9 particles with the screened vortex repulsion K₀(2r) in a periodic 2D cell

9 identical classical particles lie in a periodic cell of area 9, which is a square. They and their images interact by v(r) = K₀(2r). Enclose e₀, the least value of the energy per particle e.

Bounds, including those on the frustration, are rounded outwards (lower ones down, upper ones up). Gaps come from the printed bounds.

The edges are 3, 3, and the wave exp(2πik·x) with indices (n₁ n₂) has k² = q/9, where q = n₁² + n₂². Take Ewald's split v = s + w with s = ∫ exp(−τr²) exp(−1/τ) dτ/(2τ) over τ > π, and let a hat denote the Fourier transform. Then e = b + ½ Σ s(r) + ½ Σ m ŵ(k). The first sum is over a particle's partners and images, averaged over particles, and the second over k ≠ 0, with m = |Σ exp(2πik·x)|²/81. The constant is b = [ŵ(0) − w(0)]/2 = 0.355735. Both sums are nonnegative, so e₀ ≥ 0.3557.

A Bravais lattice fits if its reciprocal basis has integer indices with determinant ±9. The best found are:
basis | q | first three r (partners) | ½ Σ s | ½ Σ m ŵ | e, at most
(3 0) (1 3) | 9, 10 | 1 (2), 1.054 (2), 1.202 (2) | 0.00767 | 0.00826 | 0.37167
(3 0) (0 3) | 9, 9 | 1 (4), 1.414 (4), 2 (4) | 0.00860 | 0.00929 | 0.37363
(1 2) (4 −1) | 5, 17 | 0.745 (2), 1.374 (2), 1.414 (2) | 0.02788 | 0.03108 | 0.4147
(1 1) (5 −4) | 2, 41 | 0.471 (2), 0.943 (2), 1.414 (2) | 0.161 | 0.185 | 0.702
None of 304 numerical descents beats the first.

Following Delsarte and Yudin, move a function g(x) = Σ g_k cos(2πk·x)/9 from the first sum to the second. Both stay nonnegative if g lies below s summed over images and g_k ≥ −ŵ(k), and the bound rises by [g₀ − g(0)]/2. Linear programs find g, and Taylor bounds on boxes prove the inequality. Gaps are relative to the 0.0159 between b and the upper bound. Unused waves have g_k = 0, so their ½ Σ m ŵ is dropped, which is listed for the best trial on the same scale. The relaxed (dual) optimum can give an unused wave an impossible m ≤ −0.002, and the first with k² < 5.5 is named.
q up to | waves | lower bound | gap | dropped | violated | seconds
2 | 8 | 0.3592 | 78% | 52% | m(2 0) = −0.46 | 0.08
5 | 20 | 0.36271 | 56% | 52% | m(4 0) = −0.32 | 0.2
10 | 36 | 0.36918 | 16% | 5.1% | m(4 0) = −0.32 | 0.05
20 | 68 | 0.37100 | 4.2% | under 0.1% | m(4 3) = −0.12 | 0.3
29 | 96 | 0.37114 | 3.3% | under 0.1% | m(5 4) = −0.048 | 0.2
45 | 144 | 0.37114 | 3.3% | under 0.1% | m(7 0) = −0.068 | 0.08
So 0.37114 ≤ e₀ ≤ 0.37167.

Some waves of the best certificate, with m averaged over those related by symmetry (uncertified; 0 means zero within the solvers' tolerance):
indices | number | q | k | ŵ | ŵ + g_k | m, relaxed | m, trial
(1 0) | 4 | 1 | 0.333 | 0.384 | 0.386 | 0 | 0
(1 1) | 4 | 2 | 0.471 | 0.178 | 0.175 | 0 | 0
(2 0) | 4 | 4 | 0.667 | 0.0525 | 0.0415 | 0 | 0
(2 1) | 8 | 5 | 0.745 | 0.0308 | 0.0211 | 0 | 0
(2 2) | 4 | 8 | 0.943 | 0.00716 | 0 | 0.041 | 0
(3 0) | 4 | 9 | 1.000 | 0.00454 | 0 | 0.37 | 0.50
(3 1) | 8 | 10 | 1.054 | 0.00291 | 0 | 0.27 | 0.25
(3 2) | 8 | 13 | 1.202 | 0.000801 | 0 | 0.31 | 0.25
(4 0) | 4 | 16 | 1.333 | 0.000231 | 0 | 0.046 | 0
(4 3) | 8 | 25 | 1.667 | 6.52×10⁻⁶ | 0.00025 | 0 | 0.25
Over all waves, and from unrounded values, the trial's ½ Σ (ŵ + g_k) m is 48% of the gap, with 48% from (4 3), and its pairs' s − g is the rest.

The infinite triangular crystal has e = 0.36994. This cell provably frustrates it, by between 0.0012 and 0.0018 per particle.